Cutting planes from counting electrons and coupling spins: 9 electrons in 7 orbitals of the radical N=C[S]

The radical CH₂NS (SMILES N=C[S]). It lies in the xy plane. Bond lengths in Å: N–C 1.26; C–S 1.72. We keep 9 electrons in 7 localized ROHF/cc-pVDZ orbitals of the doublet, and freeze the other 22. Filled in the mean field: 1 = σ(C–S), 2 = sp(N), 3 = πz(N–C), 4 = pz(S). Half filled: 5 = p(S). Empty: 6 = πz*(N–C), 7 = σ*(C–S).

H = Σ h_pq E_pq + ½ Σ (pq|rs)(E_pq E_rs − δ_qr E_ps), where E_pq = a_p†a_q + b_p†b_q, and a and b annihilate up and down electrons. Our bounds are for this finite model, defined by these rounded integrals, with h_pq = h_qp, (pq|rs) = (qp|rs) = (rs|pq) and all others zero. Repulsion integrals under 8 were replaced by their mean field. All energies are in millihartree.
h11 = −3835, h22 = −3278, h33 = −3284, h44 = −2897, h55 = −2868, h66 = −3023, h77 = −2890, h12 = 82, h15 = 35, h17 = −139, h25 = −2, h27 = 12, h34 = −64, h36 = −33, h46 = 110, h57 = −9
(11|11) = 660, (11|22) = 254, (11|33) = 348, (11|44) = 408, (11|55) = 400, (11|66) = 401, (11|77) = 548, (22|22) = 732, (22|33) = 482, (22|44) = 189, (22|55) = 191, (22|66) = 457, (22|77) = 269, (33|33) = 511, (33|44) = 233, (33|55) = 227, (33|66) = 495, (33|77) = 348, (44|44) = 458, (44|55) = 413, (44|66) = 262, (44|77) = 381, (55|55) = 470, (55|66) = 252, (55|77) = 379, (66|66) = 522, (66|77) = 400, (77|77) = 515
(13|13) = 12, (14|14) = 31, (15|15) = 24, (16|16) = 19, (17|17) = 126, (23|23) = 36, (25|25) = 8, (26|26) = 37, (27|27) = 16, (36|36) = 146, (37|37) = 9, (45|45) = 25, (46|46) = 23, (47|47) = 20, (57|57) = 20, (67|67) = 21
(11|17) = 48, (11|25) = 17, (11|27) = −34, (11|34) = 30, (11|36) = −93, (11|46) = −9, (22|12) = −12, (22|15) = −8, (22|17) = 47, (22|25) = −52, (22|27) = 72, (22|34) = −27, (22|36) = 149, (22|46) = −52, (33|12) = −17, (33|15) = −9, (33|17) = 81, (33|25) = −22, (33|27) = 20, (33|36) = 47, (33|46) = −54, (44|12) = 10, (44|17) = −60, (44|25) = 20, (44|27) = −24, (44|34) = 8, (44|36) = −38, (44|46) = 44, (55|12) = 10, (55|17) = −66, (55|25) = 24, (55|27) = −23, (55|36) = −31, (55|46) = 37, (66|12) = −14, (66|17) = 99, (66|25) = −18, (66|27) = 13, (66|46) = −53, (77|17) = 56, (77|25) = 11, (77|27) = −27, (77|34) = 21, (77|36) = −83
(12|17) = −15, (13|14) = 13, (13|16) = −14, (13|37) = 9, (13|67) = −14, (14|16) = −11, (14|47) = −19, (14|67) = −14, (15|57) = −19, (16|37) = −12, (16|67) = 18, (17|25) = −9, (17|34) = 9, (17|36) = −37, (17|46) = −36, (23|26) = 34, (25|27) = −9, (25|36) = −18, (27|36) = 32, (34|36) = −28, (37|67) = −12

How far can a lower bound on the energy E of the lowest doublet be raised by linear inequalities that can be derived by hand, with no new matrix conditions? The variational 2-RDM (two-electron reduced density matrix) lower bound, or bootstrap, is a semidefinite program. Its unknowns are the one- and two-body moments (expectation values), and it minimizes ⟨H⟩ under conditions that the true state meets. The moments that it finds, the minimizer, need not be those of any state. They can be taken real, and averaged over spin rotations and the changes of orbitals' signs that leave H unchanged. For an open shell, averaging over rotations makes the program smaller but the bound weaker. We start with the sum rules ⟨N⟩ = 9, ⟨E_pq N⟩ = 9⟨E_pq⟩ and ⟨S²⟩ = ¾, and with ⟨O†O⟩ ≥ 0 for every O that removes two electrons (the P condition), adds two (Q) or moves one (G). At each step we try several further conditions, and keep the cheapest that gains at least half as much as the best.

For orbital 1, say, α1 = a1†a1, β1 = b1†b1, α1′ = 1 − α1, n1 = E11, m1 = 2 − n1, q1 = n1 − 1, S1 is its spin, and z1, s1 and d1 project on zero, single and double occupation. A configuration lists the number of electrons in each orbital. The upper bound comes from a trial state, here the lowest doublet eigenvector, at −17247.360. Its main configurations, with their weights rounded down, are 2221200 82.0%, 2212200 10.2%, 2201220 2.7%, 2211210 2.3%, 2202210 1.1%, 0221202 0.45%. Numbers are computed in floating point unless they are called proved. Proved bounds are rounded outwards. Unproved energies and gains can be off by 1 in their last digit, as we round them so that they add up. Working uses the printed numbers, an expectation value given without working uses the unrounded moments, and a 0 may be a small number rounded.

Step 1. P, Q and G give −17258.282, which leaves a gap of 10.922. We show a few of the moments, rounded, in units of 10⁻⁴. We mostly pick ones that differ a lot from the trial state's, or that a test below depends on.
moment | meaning | trial state | minimizer
m5 | holes in p(S) | 6 | 1092
q4 | excess electrons in pz(S) | 1154 | 2204
m1n7 | holes in σ(C–S) times electrons in σ*(C–S) | 274 | 424
m3q4 | holes in πz(N–C) times excess electrons in pz(S) | 1285 | 1609
S3·S5 | spin correlation of πz(N–C) and p(S) | 0 | 106
S5·S6 | spin correlation of p(S) and πz*(N–C) | 0 | 85
E71 | an electron from σ(C–S) to σ*(C–S) | 191 | 186
Against the trial state, the minimizer changes the terms of H that move no electrons by +10.06. Among the others, it saves most on moving an electron from σ(C–S) to σ*(C–S) (−3.90), then a pair from πz(N–C) to πz*(N–C) (−3.73), then two electrons from sp(N) and πz(N–C) to πz*(N–C) and σ*(C–S) (−2.81).

To find the numbered tests, we scan thousands of simple inequalities at the minimizer, and pick a few that it breaks, favouring short ones with a large estimated gain.

(1) X = m1 + q4 − n7 takes integer values, so X² ≥ X.
⟨X⟩ = ⟨m1 + q4 − n7⟩ = 245 + 2204 − 262 = 2187
⟨X²⟩ = ⟨1 + m1 + n7 + 2 z1 − s4 + 2 d7 + 2 m1q4 − 2 m1n7 − 2 q4n7⟩ = 10000 + 245 + 262 + 2(82) − 7772 + 2(102) + 2(36) − 2(424) − 2(142) = 2043
⟨½X(X − 1)⟩ = ½(2043) − ½(2187) = −72, which is impossible. The trial state gives 47. Mixing in 72/119 ≈ 61% of the trial state would repair it, so alone it can close at most that much of the gap.

(2) While p(S) holds one electron, the other orbitals have spin 0 or 1, to make ½ in all. Then S5·S = ½(S² + S5² − (S − S5)²) is ¾ or −¼. So S5·S ≤ ¾ s5.
⟨S5·S⟩ = ⟨¾ s5 + S1·S5 + S2·S5 + S3·S5 + S4·S5 + S5·S6 + S5·S7⟩ = ¾(1047) + 2 + (−2) + 106 + 3 + 85 + 11 ≈ 990
⟨¾ s5 − S5·S⟩ = ¾(1047) − 990 ≈ −205, which is impossible. The trial state gives 0.1.

(3) X = α4 + α6 − α3′ takes integer values, so X(X − 1) ≥ 0.
⟨½X(X − 1)⟩ = ⟨α3′ − α3′α4 − α3′α6 + α4α6⟩ = 1042 − 961 − 450 + 284 = −85, which is impossible. The trial state gives 8.4.

A triangle inequality says that the probabilities of an occupation pattern on three spin orbitals and of its opposite have a nonnegative sum.
A condition's cost is its number of Lagrange multipliers: one for an equation or inequality, and r(r + 1)/2 for each spin block with r rows, which makes 3724 for P, Q and G. Its gain is the rise in the bound when we add it and solve again.
condition | cost | gain
(1) alone | 1 | 0.132
(2) alone | 1 | 0.761
(3) alone | 1 | 0.674
(2) for every choice of orbitals | 7 | 0.789
(3) for every choice of orbitals | 35 | 0.695
(1) for every choice of orbitals | 105 | 0.132
all triangle inequalities | 728 | 0.821
We keep (2) alone, and the gap falls to 10.161.

Step 2.
moment | meaning | trial state | minimizer
d7 | σ*(C–S) doubly occupied | 58 | 105
m5 | holes in p(S) | 6 | 799
q4 | excess electrons in pz(S) | 1154 | 1927
S1·S6 | spin correlation of σ(C–S) and πz*(N–C) | 5 | 40
E63² | a pair from πz(N–C) to πz*(N–C) | −3005 | −3257

(4) The spin of σ*(C–S) can't pair fully with σ(C–S), sp(N) and πz*(N–C) at once. They have spin j ≤ 3/2, and its product with a spin ½ is at least −(j + 1)/2. So S7·(S1 + S2 + S6) ≥ −(5/4) s7.
⟨(5/4) s7 + S1·S7 + S2·S7 + S6·S7⟩ = (5/4)(54) + (−43) + (−26) + (−27) = −28.5, which is impossible. The trial state gives 47. So alone it can close at most 28.5/75.5 ≈ 38% of the gap.

(5) The spin of πz*(N–C) can couple to σ(C–S) only while that holds one electron, and S1·S6 is −¾ in a singlet and ¼ in a triplet. So S1·S6 ≤ ¼ s1.
⟨¼ s1 − S1·S6⟩ = ¼(80) − 40 = −20, which is impossible. The trial state gives 9.9. So alone it can close at most 20/29.9 ≈ 67% of the gap.

(6) An orbital that is empty or doubly occupied acts as a spin ½ (Anderson's pseudospin), which adding a pair flips. W = ¼[(n1 − 1)(n4 − 1) + (E14² + E41²)] is a product of the pseudospins of σ(C–S) and pz(S). It is ¼ or −¾ if neither is singly occupied, and otherwise 0. So W ≤ ¼(1 − s4).
⟨¼(1 − s4) − W⟩ = ⟨¼ − ¼ q4 − ¼ s4 + ¼ m1q4 − ½ E41²⟩ = 2500 − ¼(1927) − ¼(8057) + ¼(22) − ½(37) = −9, which is impossible. The trial state gives 8.8. So alone it can close at most 9/17.8 ≈ 51% of the gap.

condition | cost | gain
(4) alone | 1 | 0.077
(5) alone | 1 | 0.155
(6) alone | 1 | 0.044
(4), (5) and (6) | 3 | 0.212
(3) for every choice of orbitals | 35 | 0.256
(5) for every choice of orbitals | 42 | 0.161
(6) for every choice of orbitals | 42 | 0.044
all triangle inequalities | 728 | 0.312
We keep (4), (5) and (6), and the gap falls to 9.949.

Step 3.
moment | meaning | trial state | minimizer
m5 | holes in p(S) | 6 | 723
q4 | excess electrons in pz(S) | 1154 | 1859
m1n7 | holes in σ(C–S) times electrons in σ*(C–S) | 274 | 421
m2n7 | holes in sp(N) times electrons in σ*(C–S) | 24 | 130
E71 | an electron from σ(C–S) to σ*(C–S) | 191 | 210

(7) X = α1′ + α2′ + α5′ − α7 takes integer values, so X(X − 1) ≥ 0.
⟨½X(X − 1)⟩ = ⟨α7 + α1′α2′ + α1′α5′ − α1′α7 + α2′α5′ − α2′α7 − α5′α7⟩ = 132 + 28 + 2 − 121 + 0 − 41 − 28 = −28, which is impossible. The trial state gives 7.1. So alone it can close at most 28/35.1 ≈ 80% of the gap.

(8) X = q4 + n6 − m3, the electrons in πz(N–C), pz(S) and πz*(N–C) less 3, takes integer values, so X² ≥ X.
⟨X⟩ = ⟨q4 + n6 − m3⟩ = 1859 + 1035 − 2093 = 801
⟨X²⟩ = ⟨1 + m3 + n6 + 2 z3 − s4 + 2 d6 − 2 m3q4 − 2 m3n6 + 2 q4n6⟩ = 10000 + 2093 + 1035 + 2(440) − 8124 + 2(383) − 2(1381) − 2(1780) + 2(176) = 680
⟨½X(X − 1)⟩ = ½(680) − ½(801) = −60.5, which is impossible. The trial state gives 12.1. So alone it can close at most 60.5/72.6 ≈ 83% of the gap.

condition | cost | gain
(7) alone | 1 | 0.253
(8) alone | 1 | 0.164
(8) for every choice of orbitals | 35 | 0.175
(3) for every choice of orbitals | 35 | 0.192
all triangle inequalities | 728 | 0.261
We keep (7) alone, and the gap falls to 9.696.

In one more step we solve with 4 conditions, but the one that we would keep narrows the gap by under 1%. We stop without it.

Erdahl's T1 condition is ⟨O†O + OO†⟩ ≥ 0 for any sum O of products of three annihilators. The three-body terms cancel. T2 is like T1, but for products of a creator followed by two annihilators. T2′ extends T2 by letting each of its two squares add its own single annihilators, on any of the same orbitals, to O.
These three additions cost 5, and close 11% of the gap. Leaving out each addition in turn would lose 0.953, 0.138 and 0.253. For comparison, P, Q and G would leave 5.726 with all of T1 at a cost of 6958, or 0.434 with all of T2′ at a cost of 74781. On top of all of T2′, our inequalities would add next to nothing.

For the member of the multiplet with Sz = S, which S₊ annihilates, instead of the average over rotations, P, Q and G alone would cost 10675 and leave an energy gap of 4.972.

For the conditions that we kept, the Lagrange multipliers write H as a constant plus terms with nonnegative expectation values (a sum-of-squares certificate, too long to print). Rounding them and the trial state, checking in exact arithmetic and rounding the result outwards proves −17257.057 ≤ E ≤ −17247.359.
Evaluating the certificate in the trial state shows where the remaining gap is, rounded so as to add up: 0.127 in P, 2.717 in Q, 6.549 in G, 0.001 in (2), 0.182 in (4), (5) and (6) and 0.120 in (7).